Casimir inequalities for a spin-1 Heisenberg strip with three sites, one square and one pendant spin per cell

Each cell n ∈ ℤ has spins aₙ, bₙ and cₙ of length 1 (ħ = 1), and

H = Σₙ [4 aₙ·bₙ + 3 (aₙ·bₙ₊₁ + bₙ·aₙ₊₁ + bₙ·cₙ)].

Bound the ground-state energy per cell, e, in exact rationals by adding angular momenta.

Bounds and percentage ranges are rounded outwards (lower ends down, upper ends up), but a fraction's decimal after ≈ is rounded to the nearest. The gap and percentages come from the printed bounds.

Averaged over n, let x = ⟨aₙ·bₙ⟩, y = ⟨aₙ·bₙ₊₁ + bₙ·aₙ₊₁⟩/2 and z = ⟨bₙ·cₙ⟩, so that e = 4x + 6y + 3z. A block here is two groups of spins, with one coupling inside each and one between them. The pairs in a group of total length A add up to [A(A + 1) − Σs(s + 1)]/2, and groups of lengths A ≥ B have a scalar product in [−B(A + 1), AB]. A block's lowest level, averaged over its images under the lattice's symmetries, is a linear inequality on the means, and a linear program combines these.

Single bonds give x ≥ −2, y ≥ −2 and z ≥ −2, so e ≥ −8 − 12 − 6 = −26.

Blocks of three spins:
- b₁·(a₁ + a₂) ≥ −1×(2 + 1), so x + y ≥ −3 (the last optimum had −4).
- b₁·(a₁ + c₁) ≥ −1×(2 + 1), so x + z ≥ −3 (was −4).
- b₂·(a₁ + a₃) ≥ −1×(2 + 1), so y ≥ −3/2 (was −2).
Then e = (x + y) + 3(x + z) + 5y ≥ −3 − 9 − 15/2 = −39/2 = −19.5. An optimal point is x = −3/2, y = −3/2, z = −3/2.

Blocks of four spins:
- b₂·(a₁ + a₂ + a₃) ≥ −1×(3 + 1), so x + 2y ≥ −4 (was −9/2).
- b₁·(a₁ + c₁ + a₂) ≥ −1×(3 + 1), so x + y + z ≥ −4 (was −9/2).
- b₂·(a₁ + c₂ + a₃) ≥ −1×(3 + 1), so 2y + z ≥ −4 (was −9/2).
Then e = (4/3)(x + 2y) + (8/3)(x + y + z) + (1/3)(2y + z) ≥ −16/3 − 32/3 − 4/3 = −52/3 ≈ −17.3333. An optimal point is x = −4/3, y = −4/3, z = −4/3.

Blocks of five spins:
- b₂·(a₁ + a₂ + c₂ + a₃) ≥ −1×(4 + 1), so x + 2y + z ≥ −5 (was −16/3).
Then e = (x + 2y) + 2(x + y + z) + (x + 2y + z) ≥ −4 − 8 − 5 = −17. An optimal point is x = −2, y = −1, z = −1. Such blocks of six gain nothing in x, y and z alone.

All two-group blocks of up to six among nine consecutive spins (ordered a₁, b₁, c₁, a₂, …), with 18 unknowns, stay at −17.

From above, take products of blocks in which two groups at full length are coupled to their least total spin. The projection theorem gives the moments, and a bond between blocks has their product. Periods of 1, 2 and 3 cells were searched.
- Single spins, repeated every cell: point a₁, c₁ up and b₁ down. Then x = −1, y = −1 and z = −1, so e ≤ −13.
- Pairs: nothing lower was found.
- Up to five spins, repeated every three cells: couple a₂ + a₃ + c₃ + a₄ (spin 4) with b₃ to total spin 3, pointing up, so that, for example, ⟨a₂·b₃⟩ = −5/4, ⟨aᶻ₂⟩ = 15/16 and ⟨bᶻ₃⟩ = −3/4; point c₁, c₂ up and b₁, b₂ down. Then x = (−2×15/16 − 5/4)/3 = −25/24, y = (−4×15/16 − 2×5/4)/6 = −25/24 and z = (−2×1 − 5/4)/3 = −13/12, so e ≤ −41/3 ≈ −13.6667.

Numerically, locally translation-invariant density matrices on 7 spins certify e ≥ −16.145 (0.7 s for the best cluster tried), and a matrix-product state of bond dimension 32 certifies e ≤ −15.726 (0.9 s). The gap between the rational bounds −17 and −41/3 is 3.33, about 21% of |e| ≈ 15.726. By the numerical bounds, the rational lower bound's own error is 25 to 39% of that gap.

The matrix-product state has x = −1.290, y = −1.115 and z = −1.292 (uncertified). Its excess over −17, which includes its own error, is the sum of each inequality's slack times its multiplier:

inequality | slack | multiplier | product
x + 2y ≥ −4 | 0.480 | 1 | 0.480
x + y + z ≥ −4 | 0.303 | 2 | 0.606
x + 2y + z ≥ −5 | 0.188 | 1 | 0.188

These products, from the rounded means, add up to 1.274.

With coupling J on the y and z bonds, e = 4x + 2Jy + Jz. The inequalities above give:

J | optimal x, y, z | e ≥
0 to 4 | −2, −1, −1 | −8 − 3J
4 to 16 | −1, −1, −2 | −4 − 4J